Two-dimensional H, 0.4 bohr off the centre of a cavity of radius 2: bounding the mean inverse distance from A from both sides by a moment bootstrap

An electron moves in the xz plane at distance a from a nucleus A of charge 1, fixed on the z axis at z = −0.2. Its distance from the point B on that axis at z = 0.2 is b, and a hard wall confines it to b ≤ 2. E is the ground-state energy. In atomic units
  H = −∇²/2 + V, with V = −1/a.
Take it as known from a trial state that E ≤ −1.96908. The trial state's other means are not bounds, however. The task is to bound the mean inverse distance from A in the exact state, without a basis set.

The configurations are |a − b| ≤ 0.4 ≤ a + b with b ≤ 2. Let c = (a² + b² − 0.16)/(2ab), the cosine of the angle between the directions to A and B. The lowest state is unique and has no nodes, so it is a function of a and b. With Δ = ∇²,
  |∇a|² = 1, |∇b|² = 1, ∇a·∇b = c, Δa = 1/a, Δb = 1/b.
The quantity to bound is the mean of O = 1/a. In the trial state, which comes from a large variational calculation, this mean is about 4.13 (computed).

Let ψ be the lowest state, ⟨X⟩ the mean of X with weight |ψ|², and g = ∇ ln ψ. For any function f, ⟨f(H − E)⟩ = 0, which after integrating by parts reads
  ⟨f|g|²/2 + f(V − E) − Δf/4⟩ = 0.
For any vector field Y, integrating by parts gives
  ⟨Y·g + div Y/2⟩ = 0,
where div(h∇v) = ∇h·∇v + hΔv. Here Y and ∇f must stay bounded near the charges, have no jumps, and grow at most like a power, so that no boundary term is left. The bootstrap keeps a few of these identities, forgets that they come from a wave function, and allows any probability distribution of the configuration and of g that satisfies them. The bound is the most extreme mean of any allowed distribution. An identity that this distribution already satisfies can't improve it alone. One that it violates may not either, if other distributions tie with it. To prove a bound, add the identities with multipliers, so that f and Y become sums. Completing the square in g gives
  ⟨f(V − E) − Δf/4 + div Y/2 − |Y|²/(2f)⟩ ≤ 0, provided that f ≥ 0.
As f ≥ 0, this stays true with E raised to −1.96908. Call the function in these brackets U. Then if O + U ≥ C everywhere, ⟨O⟩ ≥ C, and if O − U ≤ C everywhere, ⟨O⟩ ≤ C. “Proved” means that this was verified rigorously for all configurations by Bernstein subdivision. Proved bounds are rounded outwards. Limits are for ε → 0⁺, and a vanishing probability can still add to a mean that is large there. The distributions are rounded, so they meet even the kept identities only to within about 3% of their terms.

Each round scans a list of 27 simple identities for single additions, taking each f with its matching Y. It also looks for groups, by adding all the identities up to some degree and, if they gain, dropping the least useful in turn. It sets aside additions that gain too little, are numerically doubtful, or would bring more than 6 new identities or 14 in all. Of the rest it keeps the one with the largest estimate of ln(old gap/new gap)/(n + 1), even if another has a better bound. Here n is the number of identities added, and the gap is to the trial state's mean of O. Any other additions shown are picked afterwards, and only if their bounds are worse and don't nearly tie. The tests on the distributions also come afterwards, and play no part in the choice.

First the lower bound. Start with (1), (2) and (3):
  (1) f = 1: ⟨|g|²⟩/2 − ⟨1/a⟩ − E = 0.
  (2) Y = ∇a: ⟨∇a·g⟩ + ⟨1/a⟩/2 = 0.
  (3) Y = ∇b: ⟨∇b·g⟩ + ⟨1/b⟩/2 = 0.
With f = 8 and Y = 14∇a, ⟨O⟩ ≥ 3.5 is proved.
The allowed distribution with the smallest ⟨O⟩ is about this one (computed), which no wave function has:
  probability 0.71 at a = 1.6, b = 2 (at the wall, on the axis, on the side of A), with g = −1.75∇a
  probability 0.29 at a = 0.15, b = 0.25 (between A and B), with g = −1.75∇a
  probability 1.2ε at a = ε, b = 0.4 + ε (at A), with g = −1.75∇a

Round 1. Some of the candidate identities, tested on this distribution with E = −1.96908:
  (4) Y = a∇b: ⟨a∇b·g⟩ + ⟨a/b⟩/2 + ⟨c⟩/2 = 0.
    Here the left side is −1.91 + 0.37 + 0.21 ≈ −1.33.
  (5) f = a: ⟨a|g|²⟩/2 − ⟨1/a⟩/4 − 1 − E⟨a⟩ = 0.
    Here the left side is 1.81 − 0.89 − 1.00 + 2.32 ≈ 2.24.
  (6) Y = a∇a: ⟨a∇a·g⟩ + 1 = 0.
    Here the left side is −2.06 + 1.00 ≈ −1.06.
  (7) Y = b∇a: ⟨b∇a·g⟩ + ⟨b/a⟩/2 + ⟨c⟩/2 = 0.
    Here the left side is −2.61 + 0.93 + 0.21 ≈ −1.47.
Adding identities to those kept so far would give (computed):
  (4): no gain (meaning under about 1% of what is left to gain)
  (5) and (6): ⟨O⟩ ≥ 3.94
  (7): no gain
Keep (5) and (6). Leaving one of them out would give, for example (computed):
  (6) alone: no gain
  (5) alone: no gain
With f = 0.002 + 4.031a and Y = (0.02 + 8a)∇a, ⟨O⟩ ≥ 3.934 is proved.
One more round was tried, but did not end in a better proved bound.

Now the upper bound. Start with (1), (2) and (3).
With f = 9 and Y = 20∇a, ⟨O⟩ ≤ 4.51 is proved.
The allowed distribution with the largest ⟨O⟩ is about this one (computed), which no wave function has:
  probability 0.68 at a = 1.6, b = 2 (at the wall, on the axis, on the side of A), with g = −2.22∇a
  probability 0.32 at a = 0.15, b = 0.25 (between A and B), with g = −2.22∇a
  probability 1.9ε at a = ε, b = 0.4 + ε (at A), with g = −2.22∇a

Round 1. Some of the candidate identities, tested on this distribution with E = −1.96908:
  (5) as above.
    Here the left side is 2.80 − 1.11 − 1.00 + 2.24 ≈ 2.93.
  (6) as above.
    Here the left side is −2.52 + 1.00 ≈ −1.52.
  (8) Y = ab∇a: ⟨ab∇a·g⟩ + ⟨b⟩ + ⟨ac⟩/2 = 0.
    Here the left side is −4.86 + 1.44 + 0.52 ≈ −2.90.
  (7) as above.
    Here the left side is −3.20 + 1.07 + 0.18 ≈ −1.95.
Adding identities to those kept so far would give (computed):
  (5) and (6): ⟨O⟩ ≤ 4.24
  (8): no gain
  (7): no gain
Keep (5) and (6). Leaving one of them out would give, for example (computed):
  (5) alone: no gain
  (6) alone: no gain
With f = 8.512 − 3.26a and Y = (17.4 − 6.5a)∇a, ⟨O⟩ ≤ 4.239 is proved.
The allowed distribution with the largest ⟨O⟩ is about this one (computed), which no wave function has:
  probability 0.512 at a = 0.219, b = 0.486 (on the side of A), with g = −2.05∇a
  probability 0.27 at a = 0.217, b = 0.604 (on the side of A), with g = −2.05∇a
  probability 0.13 at a = 0.215, b = 0.185 (between A and B), with g = −2.05∇a
  probability 0.088 at a = 2.4, b = 2 (at the wall, on the axis, on the side of B), with g = −2.62∇a

Round 2. Some of the candidate identities, tested on this distribution with E = −1.96908:
  (9) f = a²: ⟨a²|g|²⟩/2 − 1 − ⟨a⟩ − E⟨a²⟩ = 0.
    Here the left side is 1.83 − 1.00 − 0.41 + 1.08 ≈ 1.50.
  (10) Y = a²∇a: ⟨a²∇a·g⟩ + 3⟨a⟩/2 = 0.
    Here the left side is −1.42 + 0.61 ≈ −0.81.
  (11) Y = a²∇b: ⟨a²∇b·g⟩ + ⟨a²/b⟩/2 + ⟨ac⟩ = 0.
    Here the left side is −1.37 + 0.18 + 0.30 ≈ −0.89.
  (8) as above.
    Here the left side is −1.30 + 0.61 + 0.15 ≈ −0.54.
  (12) f = b: ⟨b|g|²⟩/2 − ⟨1/b⟩/4 − ⟨b/a⟩ − E⟨b⟩ = 0.
    Here the left side is 1.52 − 0.56 − 2.07 + 1.21 ≈ 0.10.
  (7) as above.
    Here the left side is −1.35 + 1.04 + 0.26 ≈ −0.05.
  (13) Y = b∇b: ⟨b∇b·g⟩ + 1 = 0.
    Here the left side is −1.03 + 1.00 ≈ −0.03.
  (14) f = b²: ⟨b²|g|²⟩/2 − 1 − ⟨b²/a⟩ − E⟨b²⟩ = 0.
    Here the left side is 1.68 − 1.00 − 1.17 + 1.13 ≈ 0.64.
  (15) Y = b²∇a: ⟨b²∇a·g⟩ + ⟨b²/a⟩/2 + ⟨bc⟩ = 0.
    Here the left side is −1.38 + 0.59 + 0.45 ≈ −0.34.
  (16) Y = b²∇b: ⟨b²∇b·g⟩ + 3⟨b⟩/2 = 0.
    Here the left side is −1.25 + 0.92 ≈ −0.33.
Adding identities to those kept so far would give (computed):
  (9), (10) and (11): ⟨O⟩ ≤ 4.168
  (8): ⟨O⟩ ≤ 4.222
  (7), (12) and (13): ⟨O⟩ ≤ 4.235
  (14), (15) and (16): ⟨O⟩ ≤ 4.224
Keep (9), (10) and (11). Leaving one of them out would give, for example (computed):
  (9) and (11) alone: ⟨O⟩ ≤ 4.214
With f = 5.4525 − 4.57a + 1.1a² and Y = (10.62 − 8a + 2a²)∇a, ⟨O⟩ ≤ 4.17 is proved.
The allowed distribution with the largest ⟨O⟩ is about this one (computed), which no wave function has:
  probability 0.613 at a = 0.412, b = 0.347 (on the side of B), with g = −2.04∇a
  probability 0.2 at a = 0.41, b = 0.79 (on the side of A), with g = −2.04∇a
  probability 0.16 at a = 0.41, b = 0.58 (on the side of A), with g = −2.04∇a
  probability 0.027 at a = 1.9, b = 1.8 (on the side of B), with g = −3.57∇a
  probability 1.8ε at a = ε, b = 0.4 + ε (at A), with g = −1.95∇a
  probability 0.29ε at a = 0.4 + ε, b = ε (at B), with g = −2.04∇a

Round 3. Some of the candidate identities, tested on this distribution with E = −1.96908:
  (4) as above.
    Here the left side is −0.674 + 0.545 + 0.308 ≈ 0.179.
  (7) as above.
    Here the left side is −1.12 + 0.94 + 0.31 ≈ 0.13.
  (12) as above.
    Here the left side is 1.27 − 0.65 − 1.87 + 1.01 ≈ −0.24.
  (13) as above.
    Here the left side is −0.82 + 1.00 ≈ 0.18.
  (17) Y = a³∇a: ⟨a³∇a·g⟩ + 2⟨a²⟩ = 0.
    Here the left side is −0.799 + 0.524 ≈ −0.275.
Adding identities to those kept so far would give (computed):
  (4): ⟨O⟩ ≤ 4.165
  (7): no gain
  (7), (12) and (13): ⟨O⟩ ≤ 4.166
  (13): no gain
  (17): ⟨O⟩ ≤ 4.148
Keep (17). With f = 5.313 − 4.615a + 1.02a² and Y = (10.32 − 8.2a + 2a² − 0.12a³)∇a, ⟨O⟩ ≤ 4.15 is proved.
One more round was tried, but did not end in a better proved bound.

Together, 3.934 ≤ ⟨O⟩ ≤ 4.15.